A stack of six layers of electrons

Fermions with the Coulomb interaction fill parallel planes, each with density 1/(πr_s²) and a neutralizing background in that plane, with no tunnelling. In Hartree units, we bound the ground-state energy per particle, ε, for d = 8, 20 and 40.

Layer | Height z | Charge | r_s | Flavours | Principal masses
1 | 0 | −1 | 15 | 1 | 1
2 | d | −1 | 20 | 2 | 2
3 | 2d | −1 | 30 | 1 | 1
4 | 4d | −1 | 15 | 6 | 2
5 | 5d | −1 | 30 | 6 | 2, 8
6 | 6d | −1 | 20 | 1 | 1, 4

Bounds on ε are rounded outwards (lower ones down, upper ones up). Gaps and the trial's gain come from the printed numbers.

A layer with ν flavours has kinetic energy at least t = 1/(ν m r_s²), and its Fermi sea has the exchange energy −8/(3π√ν r_s), with m the masses' geometric mean and exchange reduced by the ellipse. From above, each layer is independently a sea, a polarized sea or a crystal (a polarized determinant of Gaussians on a triangular lattice). Let x be its share of the particles.

Layer | Share x | t | Exchange | Best state | Kinetic | Potential
1 | 16/58 | 0.00444 | −0.0566 | crystal | 0.00890 | −0.06627
2 | 9/58 | 0.000625 | −0.0300 | crystal | 0.00410 | −0.05204
3 | 4/58 | 0.00111 | −0.0283 | crystal | 0.00308 | −0.03426
4 | 16/58 | 0.000370 | −0.0231 | crystal | 0.00615 | −0.06852
5 | 4/58 | 0.0000463 | −0.0112 | crystal | 0.00156 | −0.03532
6 | 9/58 | 0.00125 | −0.0412 | crystal | 0.00433 | −0.05139
So Σxt = 0.00170 and ε ≤ −0.0522.

From below (Onsager, Lieb–Narnhofer), smear each charge of layer i, and its background, over a ball of radius Rᵢ, and let zᵢⱼ be the layers' distances. By Newton's theorem that can only lower repulsion. The smeared energy is positive, once the self-energies 3x/(5R) are added. A sheet's potential is −2πn|z|, so unsmearing the backgrounds costs xᵢ⟨|zᵢⱼ + h − h′| − zᵢⱼ⟩/r_s,j² for each ordered pair of layers, h and h′ being heights in their balls. Within a layer that's 18xR/(35r_s²). For hollow shells 3/5 and 18/35 become 1/2 and 2/3.

d = 8 | 1 | 2 | 3 | 4 | 5 | 6
R | 13.6 | 13.7 | 15.4 | 13.9 | 14.1 | 16.2
R/r_s | 0.91 | 0.69 | 0.51 | 0.93 | 0.47 | 0.81
self-energy | 0.01217 | 0.00680 | 0.00269 | 0.01191 | 0.00293 | 0.00575
own background | 0.00858 | 0.00273 | 0.00061 | 0.00876 | 0.00056 | 0.00323
The overlap 1–2 (13.6 + 13.7 > 8) costs 0.00230, 4–5 (13.9 + 14.1 > 8) costs 0.00110, 5–6 (14.1 + 16.2 > 8) costs 0.00076, 2–3 (13.7 + 15.4 > 8) costs 0.00069 and 4–6 (13.9 + 16.2 > 16) costs 0.00040. The remaining overlaps 1–3, 2–4, 3–4 and 3–5 together cost 0.00029. So ε ≥ 0.00170 − 0.04225 − 0.02447 − 0.00554, which certifies −0.0706.

d = 20 | 1 | 2 | 3 | 4 | 5 | 6
R | 15.6 | 18.2 | 24.1 | 15.8 | 20.4 | 20.3
R/r_s | 1.0 | 0.91 | 0.80 | 1.1 | 0.68 | 1.0
self-energy | 0.01061 | 0.00512 | 0.00172 | 0.01048 | 0.00203 | 0.00459
own background | 0.00984 | 0.00363 | 0.00095 | 0.00996 | 0.00080 | 0.00405
The overlap 2–3 (18.2 + 24.1 > 20) costs 0.00025, 1–2 (15.6 + 18.2 > 20) costs 0.00024, 5–6 (20.4 + 20.3 > 20) costs 0.00020 and 4–5 (15.8 + 20.4 > 20) costs 0.00018. So ε ≥ 0.00170 − 0.03455 − 0.02923 − 0.00087, which certifies −0.0630.

d = 40 | 1 | 2 | 3 | 4 | 5 | 6
R | 16.2 | 21.5 | 31.4 | 16.2 | 31.1 | 21.5
R/r_s | 1.1 | 1.1 | 1.0 | 1.1 | 1.0 | 1.1
self-energy | 0.01022 | 0.00433 | 0.00132 | 0.01022 | 0.00133 | 0.00433
own background | 0.01021 | 0.00429 | 0.00124 | 0.01021 | 0.00123 | 0.00429
The overlaps 2–3, 4–5 and 5–6 together cost 0.00002. So ε ≥ 0.00170 − 0.03175 − 0.03147 − 0.00002, which certifies −0.0616.

ε ≥ | d = 8 | d = 20 | d = 40
equal shells | −0.0740 (R = 11.3) | −0.0662 (R = 13.9) | −0.0655 (R = 14.9)
unequal shells | −0.0738 | −0.0655 | −0.0641
unequal balls | −0.0706 | −0.0630 | −0.0616
best gap/0.0539, the trial's gain over Σxt | 34% | 20% | 17%